Nucleation of superconductivity in a film in a stepped magnetic field

The linearized Ginzburg–Landau operator H = −∂²/∂x² + (−i∂/∂y − A(x))² + V(x) acts in the continuum strip, with ∂ψ/∂x = 0 at x = 0 and ψ = 0 at x = 3. The field B = A′ is 2 for 0 < x < 1, 0 for 1 < x < 2 and 0.5 for 2 < x < 3, and A(0) = 0. V is 0.5 for 2 < x < 3, and otherwise 0. Enclose E, the bottom of the spectrum.

Bounds are rounded outwards (lower ones down, upper ones up), and the least values of G and the parabolas' minima are rounded down. Gaps come from the printed numbers.

Here A = 2x, 2 and ½x + 1 in turn. For ψ = e^(iky)f(x), the potential for f is (A − k)² + V, with lowest level E(k).

From above, take f = 6 + x − x² on 0 < x < 3.
x | ∫f² | ∫f′² | ∫Af² | ∫A²f²
0 to 1 | 1141/30 | 1/3 | 1141/30 | 5296/105
1 to 2 | 811/30 | 13/3 | 811/15 | 1622/15
2 to 3 | 181/30 | 49/3 | 103/8 | 771/28
The best k is ⟨A⟩ ≈ 1.47644, with energy 0.2954 + 2.6175 − 2.1799 + 0.0424 (the last from V), so E ≤ 0.776.

At k = 1.4, for any continuous F, expanding ∫(f′ + Ff)² ≥ 0 bounds E(k) by the least of G = F′ − F² + (A − 1.4)² + V.
x | F | G | least
0 to 0.25 | −0.28x | 1.68 − 5.6x + 3.9216x² | 0.525
0.25 to 0.5 | −0.16 + 0.36x | 2.2944 − 5.4848x + 3.8704x² | 0.519
0.5 to 0.75 | −0.24 + 0.52x | 2.4224 − 5.3504x + 3.7296x² | 0.503
0.75 to 1 | −0.24 + 0.52x | 2.4224 − 5.3504x + 3.7296x² | 0.507
1 to 1.25 | 0.28x | 0.64 − 0.0784x² | 0.517
1.25 to 1.5 | −0.1 + 0.36x | 0.71 + 0.072x − 0.1296x² | 0.526
1.5 to 1.75 | −0.28 + 0.48x | 0.7616 + 0.2688x − 0.2304x² | 0.526
1.75 to 2 | −0.63 + 0.68x | 0.6431 + 0.8568x − 0.4624x² | 0.507
2 to 2.25 | 0.33 + 0.2x | 0.7511 − 0.532x + 0.21x² | 0.527
2.25 to 2.5 | 0.51 + 0.12x | 0.5199 − 0.5224x + 0.2356x² | 0.537
2.5 to 2.75 | 0.91 − 0.04x | −0.2081 − 0.3272x + 0.2484x² | 0.526
2.75 to 3 | 1.57 − 0.28x | −2.0849 + 0.4792x + 0.1716x² | 0.530
The boundary term has the right sign, as F(0) = 0 ≥ 0, so E(1.4) ≥ 0.503, against an uncertified estimate of 0.755.

A ranges from 0 to 2.5, and beyond those k the potential only rises. In between, E(k) − k² is a minimum of functions linear in k, so it's concave and lies above its chords. Fine step potentials bound E(k) at each node:
k | E(k) ≥ | parabola below E back to the last node (rounded) | its minimum
0 | 1.866 | – | –
1 | 0.847 | k² − 2.0190k + 1.8660 | 0.847 at 1
1.3 | 0.764 | k² − 2.5767k + 2.4237 | 0.763 at 1.29
1.45 | 0.754 | k² − 2.8167k + 2.7357 | 0.752 at 1.41
1.6 | 0.765 | k² − 2.9767k + 2.9677 | 0.752 at 1.49
2.5 | 1.385 | k² − 3.4111k + 3.6628 | 0.753 at 1.71
The weakest stretch, 1.3 to 1.45, gives E ≥ 0.752.

Finite elements at k = 1.448 give E ≤ 0.754166. Adding nodes where the bound is weakest, with each E(k) bounded to five places:
nodes | weakest k | lower | gap/max abs(B) | seconds
2 | 1.35 | 0.05 | 0.35 | 0.09
4 | 1.07 | 0.713 | 0.021 | 0.2
7 | 1.49 | 0.7526 | 7.8e-4 | 0.2
11 | 1.45 | 0.754067 | 5.0e-5 | 0.4
With 11 nodes, the parabolas stay above the unrounded upper bound outside [1.41, 1.49], so any minimizing k lies there.

At k = 1.448, ⟨x⟩ ≈ 0.95, ⟨(A − k)²⟩ ≈ 0.429 and E″ ≈ 0.94, and the regions hold 0.5701, 0.3737 and 0.0562 of the state (uncertified).